Weighted clusters for the transverse-field Ising ferromagnet on the stacked Shastry–Sutherland lattice, J = (−1, −1, −1), h = 5

Spins 1/2 with Pauli matrices X, Y, Z sit on the infinite stacked Shastry–Sutherland lattice (identical layers directly above each other). Its 3D cell has four sites (A1 to A4), and A3(0,−1,0) is A3 shifted by (0,−1,0) cells. Each cell's 14 bonds form three symmetry classes:
class 1, J₁ = −1: A1–A3, A1–A3(0,−1,0), A1–A4, A1–A4(1,0,0), A2–A3, A2–A3(−1,0,0), A2–A4, A2–A4(0,1,0) (in a layer, making sheets)
class 2, J₂ = −1: A1–A2, A3–A4(1,1,0) (in a layer, making dimers)
class 3, J₃ = −1: A1–A1(0,0,1), A2–A2(0,0,1), A3–A3(0,0,1), A4–A4(0,0,1) (between layers, making chains)
H = Σ J ZᵢZⱼ − h Σ Xᵢ counts each bond once, with h = 5. Bound the ground-state energy per site, e.

Bounds are rounded outwards (lower ones down, upper ones up). Unless stated otherwise, gaps and percentages come from the printed numbers.

Let z₁, z₂, z₃ be the means of ⟨ZZ⟩ over each class and x that of ⟨X⟩ over the sites. Then e = −2z₁ − 0.5 z₂ − z₃ − 5x. A site's X term anticommutes with its half of its bonds, of norm 3.5. Their squares add, so e ≥ −√(5² + 3.5²) ≥ −6.1033.

Any state bounds e from above. These repeat a unit along the given cell vectors, perhaps with commuting or disjoint gates on top, so that interval arithmetic can evaluate them on the infinite lattice.
optimized unit | repeated by | e ≤
four unentangled spins | (1,0,0) (0,1,0) (0,0,1) | −5.2857
four spins with 14 commuting gates exp(−iθSᶻSᶻ), one a bond, in local axes | (1,0,0) (0,1,0) (0,0,1) | −5.3260
one 16-site cluster | (1,1,1) (1,−1,1) (0,0,2) | −5.3084
one 16-site cluster joined by four 4-site gates | (1,0,0) (0,1,2) (0,1,−2) | −5.3250

For Anderson's cluster bound, spread one cell's total couplings, −8 for z₁, −2 for z₂, −4 for z₃ and −20 for x, over the matching terms in a cluster, to make an operator W. Averaged over its symmetry copies, ⟨W⟩ = 4e in the ground state, so e ≥ λ/4 for its lowest eigenvalue λ. The weights can be tuned, and other terms added with weights that cancel over equivalent places, since neither changes that average. These are five of 37 clusters tried with tuned weights, each the best trade-off of bound and simplicity in its size range, except III, picked as a weaker contrast:
I, A1 with five of its seven neighbours: A1, A2, A3, A4, A1(0,0,1), A1(0,0,−1)
II, A1 with its seven neighbours: A1, A2, A3, A4, A3(0,−1,0), A4(1,0,0), A1(0,0,1), A1(0,0,−1)
III, a class-2 bond with four of its ten neighbours and four further sites: A1, A2, A1(0,0,1), A1(0,0,−1), A2(0,0,1), A2(0,0,−1), A3(0,0,1), A3(0,0,−1), A4(0,0,1), A4(0,0,−1)
IV, A1 with its seven neighbours and three further sites: A1, A2, A3(0,−1,0), A4(1,0,0), A2(1,−1,0), A3, A4, A1(0,0,1), A1(0,0,−1), A2(0,0,1), A2(0,0,−1)
V, a class-2 bond with its ten neighbours and two further sites: A1, A2, A3, A4, A3(−1,0,0), A3(0,−1,0), A4(1,0,0), A4(0,1,0), A1(−1,1,0), A2(1,−1,0), A1(0,0,1), A1(0,0,−1), A2(0,0,1), A2(0,0,−1)

The table has certified lower bounds on e, with the number of free weights in brackets. The gap is from a row's best bound to the best trial state's energy, relative to that energy's magnitude, 5.3260.
cluster | sites | bonds by class | equal weights | tuned weights | added pair terms | added three-site terms | gap | seconds
I | 6 | 4+1+2 | −5.7277 | −5.5190 (4) | −5.5189 (6) | −5.5189 (13) | 3.6% | 0.4
II | 8 | 6+2+2 | −5.6852 | −5.4381 (7) | −5.4377 (16) | −5.4375 (28) | 2.1% | 1
III | 10 | 8+3+4 | −5.5548 | −5.5125 (3) | −5.5045 (8) | −5.5041 (15) | 3.3% | 2
IV | 11 | 8+4+4 | −5.6153 | −5.4118 (12) | −5.3984 (39) | −5.3982 (141) | 1.4% | 50
V | 14 | 12+5+4 | −5.6049 | −5.3907 (8) | −5.3786 (22) | not run | 0.99% | 33
On V, tuned weights close 77% of the gap from −5.6049 and added pair terms 4.3%. The 8 sites of II beat the 10 of III by 0.0666.

Number the sites of IV from 1 to 11. Each row's terms share its weight evenly.
for | terms | equal weight | mean in a ground state of that W | tuned weight
z₁ | 1–3, 1–4 | −2 | 0.503 | −3.7
z₁ | 1–6, 1–7 | −2 | 0.510 | −3.4
z₁ | 2–6, 2–7 | −2 | 0.484 | −0.6
z₁ | 3–5, 4–5 | −2 | 0.422 | −0.3
z₂ | 1–2 | −0.5 | 0.559 | −1.8
z₂ | 3–4 | −0.5 | 0.429 | 0
z₂ | 8–10, 9–11 | −1 | 0.264 | −0.2
z₃ | 1–8, 1–9 | −2 | 0.413 | −3.4
z₃ | 2–10, 2–11 | −2 | 0.387 | −0.6
x | 1 | −20/11 | 0.590 | −10.3
x | 2 | −20/11 | 0.697 | −2.1
x | 3, 4 | −40/11 | 0.799 | −2.5
x | 5 | −20/11 | 0.853 | −0.1
x | 6, 7 | −40/11 | 0.812 | −2.4
x | 8, 9 | −40/11 | 0.891 | −2.2
x | 10, 11 | −40/11 | 0.900 | −0.4
Equal weights let x be 0.590 on site 1 but 0.900 on the equivalent site 10. Tuning gives these two terms the weights −10 and −0.20, and both means become 0.813 in a mixture of the tuned W's lowest states. With these rounded weights, interval Cholesky factorization proves W ≥ −21.6484, so e ≥ −5.4121. The table's −5.4118 comes from a separate certificate, with the weights tuned to seven decimals.

That optimum still tells apart operators that the lattice makes equivalent. Added terms equalize the sets (a), (b) and (c) in turn, each the best of up to four tried, using four of the 27 further free weights.
set | added terms | mean just before its turn | weight
(a) | Z₁Z₁₀, Z₁Z₁₁ | 0.309 | −0.69
(a) | Z₂Z₈, Z₂Z₉ | 0.358 | 0.69
(b) | Y₁Y₂ | −0.091 | −0.91
(b) | Y₃Y₄ | −0.066 | 0.76
(b) | Y₈Y₁₀, Y₉Y₁₁ | −0.084 | 0.15
(c) | Z₁Z₅ | 0.325 | −0.28
(c) | Z₆Z₇ | 0.380 | 0.28
The 16 earlier weights are now −3.92, −3.73, −0.06, −0.29, −3.23, 1.11, 0.12, −3.71, −0.29, −12.79, −1.83, −1.19, −0.29, −1.87, −1.66, −0.37. With this rounding, W ≥ −21.6117, so e ≥ −5.4030, a gain of 0.0091. With unrounded weights, the three steps bring 46%, 31% and 23% of the gain. The table's −5.3984 comes from a separate certificate, with all 39 free weights tuned to seven decimals.

The best lower bound is the table's entry for V with added pair terms, whose certificate isn't printed. So −5.3786 ≤ e ≤ −5.3260, which is 0.0403 to 0.0929 below the unentangled state's −5.2857. Quantum Monte Carlo on 1440 sites at temperature 1/10 gives an uncertified −5.3308 ± 0.0015, 91% of the way from the lower bound to the upper.
uncertified mean | optimum of cluster V | best trial state | difference × coefficient in e
z₁ | 0.3872 | 0.4534 | −0.1324
z₂ | 0.3832 | 0.4552 | −0.0360
z₃ | 0.3884 | 0.4514 | −0.0630
x | 0.8048 | 0.7481 | 0.2835
The last column adds up to 0.0521, which differs from cluster V's gap of 0.0526 owing to rounding.

Retuning cluster IV, without added terms, at other values of h gives these bounds, beside its uncertified means:
h | e ≥ | z₁ | z₂ | z₃ | x
2 | −3.7876 | 0.92 | 0.92 | 0.92 | 0.29
3 | −4.1532 | 0.81 | 0.80 | 0.81 | 0.44
4 | −4.6859 | 0.62 | 0.62 | 0.62 | 0.63
6 | −6.2796 | 0.24 | 0.23 | 0.24 | 0.91
7 | −7.2107 | 0.17 | 0.15 | 0.16 | 0.95
9 | −9.1416 | 0.10 | 0.09 | 0.10 | 0.98
Used as a trial state at another h, the original ground state has energy e + (−x)(h − 5), which can't be below that row's bound. Since e ≤ −5.3260, h = 7 gives x ≤ (−7.2107 + 5.3260)/(−2) ≤ 0.943 and h = 4 gives x ≥ (−4.6859 + 5.3260)/1 ≥ 0.640.